Levels of the one-dimensional well (1 + 2x)²/(1 + x²)⁴, from integrals of the potential

On the whole line, H = −d²/dx² − g v(x), with v = (1 + 2x)²/(1 + x²)⁴. Write its levels as −κ², with κ₁ > κ₂ > …. Bound κ₁ for g = 0.5, 1.5, 4.2, 8, 15 and 40, using only integrals of v and its derivatives. Relative errors are in brackets.

Bounds are rounded outwards (lower ones down, upper ones up). Percentages come from the printed numbers.

The Faddeev–Zakharov trace identities say that Σκ = I₁ + m₀, Σκ³ = I₃ − 3m₂, Σκ⁵ = I₅ + 5m₄ and Σκ⁷ = I₇ − 7m₆. The I are the Korteweg–de Vries integrals below, and mₙ = −∫₀^∞ kⁿ ln|t(k)| dk/π, where t is the transmission amplitude. Since |t| ≤ 1, the mₙ are moments of a positive measure, and dropping them gives bounds that alternate in direction.

Here v′ = −4(1 + 2x)(3x − 1)(1 + x)/(1 + x²)⁵ and v″ = 8x(4 + 3x)(7x² − 3)/(1 + x²)⁶. Over the whole line, and enclosed in interval arithmetic,
∫v = 9π/16 ≈ 1.767146
∫v² = 1365π/2048 ≈ 2.093884
∫v³ = 511719π/524288 ≈ 3.066278
∫v⁴ = 102630989π/67108864 ≈ 4.804503
∫v′² = 2783π/1024 ≈ 8.538137
∫vv′² = 352495π/131072 ≈ 8.448759
∫v″² = 83031π/2048 ≈ 127.3680

I₁ = (1/4)∫gv ≈ 0.441786g
I₃ = (3/16)∫g²v² ≈ 0.392603g²
I₅ = (5/32)∫(g³v³ − g²v′²/2) ≈ 0.479106g³ − 0.667042g²
I₇ = (35/256)∫(g⁴v⁴ − 2g³vv′² + g²v″²/5) ≈ 0.656866g⁴ − 2.31021g³ + 3.48272g²

For g ≤ 4.2 there is exactly one level: I₁ > 0 requires one, a wall at x = 0.45 removes at most one, and a validated node count finds none on either side of it. So κ₁ lies above I₁ and I₅^(1/5) (if I₅ > 0), and below I₃^(1/3) and I₇^(1/7). Cauchy–Schwarz does better: m₂² ≤ m₀m₄ raises the lower bound, and m₄² ≤ m₂m₆ lowers the upper one. Errors are measured from the middle of the node count's interval.
- g = 0.5: the four integrals are about 0.220893, 0.0981508, −0.106872 and 0.622958. So κ₁ is above 0.220 (40%), and below 0.462 (26%) and 0.935 (155%). Cauchy–Schwarz leaves 0.255 (31%) to 0.428 (17%), and node counting gives 0.3671 < κ₁ < 0.3672.
- g = 1.5: the four integrals are about 0.662679, 0.883357, 0.116138 and 3.36455. So κ₁ is above 0.662 (26%) and 0.650 (28%), and below 0.960 (6.7%) and 1.190 (32%). Cauchy–Schwarz leaves 0.835 (7.2%) to 0.925 (2.8%), and node counting gives 0.8995 < κ₁ < 0.8996.
- g = 4.2: the four integrals are about 1.85550, 6.92552, 23.7294 and 94.6731. So κ₁ is above 1.855 (2.1%) and 1.883 (0.65%), and below 1.907 (0.62%) and 1.916 (1.1%). Cauchy–Schwarz leaves 1.8907 (0.24%) to 1.8972 (0.099%), and node counting gives 1.89531 < κ₁ < 1.89532.

With any number of levels, κ₁³ ≤ I₃, κ₁⁷ ≤ I₇ and κ₁² ≥ I₅/I₃. If κ₁³ has to exceed I₃/2, then κ₁⁵ + (I₃ − κ₁³)^(5/3) ≥ I₅ is stronger.
- g = 8: the four integrals are about 3.53429, 25.1266, 202.612 and 1730.59. So κ₁ is below 2.929 (1.1%) and 2.9014 (0.16%), and above 2.839 (2.0%) and 2.8900 (0.24%). As I₁ exceeds the best upper bound, there are at least two levels. Node counting gives 2.89689 < κ₁ < 2.89690, and numerically κ ≈ 2.897 and 0.8145, whose cubes make up 99% of I₃.
- g = 15: the four integrals are about 6.62679, 88.3357, 1466.90 and 26240.5. So κ₁ is below 4.46 (4.4%) and 4.2785 (0.14%), and above 4.07 (4.7%) and 4.2676 (0.11%). As I₁ exceeds the best upper bound, there are at least two levels. Node counting gives 4.27247 < κ₁ < 4.27248, and numerically κ ≈ 4.272, 2.153 and 0.3029, whose cubes make up 99.6% of I₃.
- g = 40: the four integrals are about 17.6714, 628.165, 29595.5 and 1539300. So κ₁ is below 8.57 (14%) and 7.66 (1.5%), and above 6.86 (9.1%) and 7.19 (4.7%). As I₁ exceeds twice the best upper bound, there are at least three levels. Node counting gives 7.547 < κ₁ < 7.548, and numerically κ ≈ 7.548, 5.432, 3.273, 1.203 and 0.5245, whose cubes make up 99.9% of I₃.